Classical Heisenberg spins on the breathing kagome lattice, with J₁, J₂, J₃, J₄′ and J₅

The infinite breathing kagome lattice has sites (0,0), (2,0), (0,2), repeated with periods (5,0) and (0,5), with metric R² = x² + xy + y². Each site has a classical unit vector S in three dimensions, and H = Σ J Sᵢ·Sⱼ, counting each pair once, with couplings labelled by symmetry class.

class | R² | example | pairs per site
1 | 4 | (0,0) to (2,0) | 1
2 | 9 | (−3,0) to (0,0) | 1
3 | 19 | (−3,0) to (0,2) | 2
4′ | 25 | (0,2) to (5,2) | 1
5 | 39 | (0,0) to (5,2) | 2

Bound the ground-state energy per site, E₀, for (J₁, J₂, J₃, J₄′, J₅) = (10, −3, 1, −2, 1), (−5, 1, −1, 1, −1), (−10, −5, 1, 2, 1) and (12, 1, −1, 1, 1).

Decimal bounds are rounded outwards (lower ones down, upper ones up). Gaps come from the printed bounds.

The Luttinger–Tisza method relaxes |S| = 1 on every site to ⟨|S|²⟩ = 1 on average. The energy is then a quadratic form in Fourier modes, so E₀ ≥ min λ(k), where λ is the lowest eigenvalue of Λ = ½ Σ J e^(ik·r), summed over the separations r from one sublattice to another. Here k·r = ux + vy, and the sublattices are those of (0,0), (0,2) and (2,0). The nonzero upper entries are
Λ₁₁ = J₄′ cos(5u−5v)
Λ₁₂ = (1/2)J₁ e^(2iv) + (1/2)J₂ e^(−3iv) + (1/2)J₃(e^(i(5u−3v)) + e^(i(−5u+2v))) + (1/2)J₅(e^(i(5u+2v)) + e^(i(−5u+7v)))
Λ₁₃ = (1/2)J₁ e^(2iu) + (1/2)J₂ e^(−3iu) + (1/2)J₃(e^(i(2u−5v)) + e^(i(−3u+5v))) + (1/2)J₅(e^(i(7u−5v)) + e^(i(2u+5v)))
Λ₂₂ = J₄′ cos 5u
Λ₂₃ = (1/2)J₁ e^(i(2u−2v)) + (1/2)J₂ e^(i(−3u+3v)) + (1/2)J₃(e^(i(2u+3v)) + e^(i(−3u−2v))) + (1/2)J₅(e^(i(7u−2v)) + e^(i(2u−7v)))
Λ₃₃ = J₄′ cos 5v

Symmetric points of the zone, with some exact eigenvalues, are:
k₁ = (0°, 0°): (2J₄′ − J₁ − J₂ − 2J₃ − 2J₅)/2 (×2), J₁ + J₂ + 2J₃ + J₄′ + 2J₅
k₂ = (36°, 0°): (2J₃ + 2J₅ − J₁ − J₂ − 2J₄′)/2, and two more
k₃ = (−24°, 24°): (2J₁ − J₂ − 2J₃ − J₄′ − 2J₅)/2, (4J₃ − J₁ − J₂ − J₄′ − 2J₅)/2, (2J₂ + 4J₅ − J₁ − 2J₃ − J₄′)/2

For (10, −3, 1, −2, 1), in terms of each class's mean C = ⟨Sᵢ·Sⱼ⟩, the energy per site is E = 10C₁ − 3C₂ + 2C₃ − 2C₄′ + 2C₅ ≥ −19. A squared sum of the spins a, b, c, … of a cluster is never negative, and averaging it over the cluster's symmetry images constrains these means. Brackets give the classes of its pairs. Elaborate squares can do better than simple ones, but are listed only where they match the best bound from λ.
On the equilateral triangle a (0,0), b (2,0), c (0,2) [all pairs in class 1], ⟨|a + b + c|²⟩ = 3 + 6C₁, so L₁ = 1 + 2C₁ ≥ 0.
On the 6-site cluster a (2,0), b (5,0), c (0,2), d (5,2), e (0,5), f (2,5) [ac, bd, ef in class 1; ab, ce, df in 2; ad, ae, bc, bf, cf, de in 3; af, be, cd in 4′], ⟨|a − b − c + d + e − f|²⟩ = 6 − 6C₁ − 6C₂ + 12C₃ − 6C₄′, so L₂ = 1 − C₁ − C₂ + 2C₃ − C₄′ ≥ 0.
On a (−3,0), b (0,0), c (−5,2), d (0,2) [ac, bd in 1; ab in 2; ad, bc in 3; cd in 4′], ⟨|b + d − a − c|²⟩ = 4 + 4C₁ − 2C₂ − 4C₃ − 2C₄′, so L₃ = 2 + 2C₁ − C₂ − 2C₃ − C₄′ ≥ 0.
On (2,−5), (−5,0), (0,2) [all pairs in class 5], ⟨|a + b + c|²⟩ = 3 + 6C₅, so L₄ = 1 + 2C₅ ≥ 0. So E + 39/4 = (21/4)L₁ + (3/2)L₂ + (1/2)L₃ + L₄ + (1 − C₂) ≥ 0.
In floating point, λ = −15/2, −8.8449, −6 at the symmetric points. The least found is −8.8449, at k₂. A grid of N steps along each reciprocal period misses at most B(2π/N)²/8, where B sums bounds on Λ's second derivatives in those phases. With B = 333/25, the grids N = 8, 64, 8192 (refined only where needed, in interval arithmetic) each have the least λ = −8.8449, and so prove E₀ ≥ −9.9, −8.861, −8.8450, in 0.4 s.
Coplanar spins at azimuth k·r + φ on the site at r (one φ for each sublattice), with k = (0°, 0°), φ = (0°, −120°, 120°), all at polar angle 90° (as whenever none is given), have C = (−1/2, −1/2, −1/2, 1, −1/2) and E = −15/2. Coplanar spins with k = (36°, 0°), φ = (0°, 0°, 108°) and polar angles (36.2°, 143.8°, 90°) have C = (−0.494527, 0.292947, −1/3, 0.534913, −1/3) and E ≤ −8.2272. Noncoplanar spins, optimized in the 12-site cell with periods (10,0), (0,10) (directions not listed), have C = (−0.49910, 0.85574, −0.17832, 0.28671, −0.17832) and E ≤ −8.8449. So −8.8450 ≤ E₀ ≤ −8.8449. Relative to the size of the upper bound, the gaps were 115% (bonds), 10% (squares) and 0.0011% (Luttinger–Tisza, all from the grid and rounding). The lower bound used only ⟨|S|²⟩ = 1, so it holds for every mode. The uniform mode has eigenvalue 9, so at magnetization M, E ≥ −8.8450 + 17.845M², and a field h ≥ 35.69, which adds −hM, saturates the spins.

For (−5, 1, −1, 1, −1), E = −5C₁ + C₂ − 2C₃ + C₄′ − 2C₅ ≥ −11.
On (−3,0), (0,0), (0,2) [bc in 1; ab in 2; ac in 3], ⟨|a + b − 2c|²⟩ = 6 − 4C₁ + 2C₂ − 4C₃, so L₅ = 3 − 2C₁ + C₂ − 2C₃ ≥ 0.
On (0,0), (0,2), (5,2) [ab in 1; bc in 4′; ac in 5], ⟨|2a − b − c|²⟩ = 6 − 4C₁ + 2C₄′ − 4C₅, so L₆ = 3 − 2C₁ + C₄′ − 2C₅ ≥ 0. So E + 7 = L₅ + L₆ + (1 − C₁) ≥ 0.
Here λ = −7, −4.3589, −4 at the symmetric points. The least found is −7, at k₁.
Collinear spins with k = (0°, 0°), φ = (0°, 0°, 0°) have C = (1, 1, 1, 1, 1) and E = −7. So E₀ = −7. The gaps were 57% (bonds) and 0 (squares).

For (−10, −5, 1, 2, 1), E = −10C₁ − 5C₂ + 2C₃ + 2C₄′ + 2C₅ ≥ −21.
On a (0,0), b (2,0), c (0,2), d (5,2) [ab, ac, bc in 1; bd in 3; cd in 4′; ad in 5], L₇ = ⟨|a − 2b + c + d|²⟩ = 7 − 6C₁ − 4C₃ + 2C₄′ + 2C₅ ≥ 0.
On (0,0), (−5,2), (0,2) [ac in 1; ab in 3; bc in 4′], ⟨|b + 2c − a|²⟩ = 6 − 4C₁ − 2C₃ + 4C₄′, so L₈ = 3 − 2C₁ − C₃ + 2C₄′ ≥ 0.
On a (2,0), b (0,2), c (5,2), d (2,5) [ab in 1; cd in 2; ac, bd in 3; ad, bc in 4′], ⟨|b + c − a − d|²⟩ = 4 − 2C₁ − 2C₂ − 4C₃ + 4C₄′, so L₉ = 2 − C₁ − C₂ − 2C₃ + 2C₄′ ≥ 0. So E + 255/19 = (71/19)L₂ + (21/38)L₄ + (17/38)L₇ + (22/19)L₈ + (24/19)L₉ ≥ 0.
Here λ = −9, −12.3699, −21/2 at the symmetric points. The least found is −12.3699, at k₂. With B = 351/25, the grids N = 8, 64, 8192 each have the least λ = −12.36988, and so prove E₀ ≥ −13.5, −12.387, −12.3699.
Coplanar spins with k = (57.9°, −28.3°), φ = (0°, 19°, −134.5°) have C = (0.8952, 0.3308, 0.1016, −0.0411, −0.2133) and E ≤ −10.9116. Noncoplanar spins, optimized in the 12-site cell with periods (10,0), (0,10) (directions not listed), have C = (0.79949, 0.14345, −0.47147, −0.88589, −0.47147) and E ≤ −12.3698. So −12.3699 ≤ E₀ ≤ −12.3698. The gaps were 70% (bonds), 8.5% (squares) and 0.00081% (Luttinger–Tisza, all from the grid and rounding).

For (12, 1, −1, 1, 1), E = 12C₁ + C₂ − 2C₃ + C₄′ + 2C₅ ≥ −18.
On (0,−3), (−3,0), (0,0) [all pairs in class 2], ⟨|a + b + c|²⟩ = 3 + 6C₂, so L₁₀ = 1 + 2C₂ ≥ 0. So E + 10 = (25/4)L₁ + L₄ + (1/2)L₉ + (3/4)L₁₀ + (1 − C₃) ≥ 0.
Here λ = −11/2, −15/2, −10 at the symmetric points. The least found is −10, at k₃.
Coplanar spins with k = (24°, −24°), φ = (0°, 168°, −168°) have C = (−1/2, −1/2, 1, −1/2, −1/2) and E = −10. So E₀ = −10. The gaps were 80% (bonds) and 0 (squares).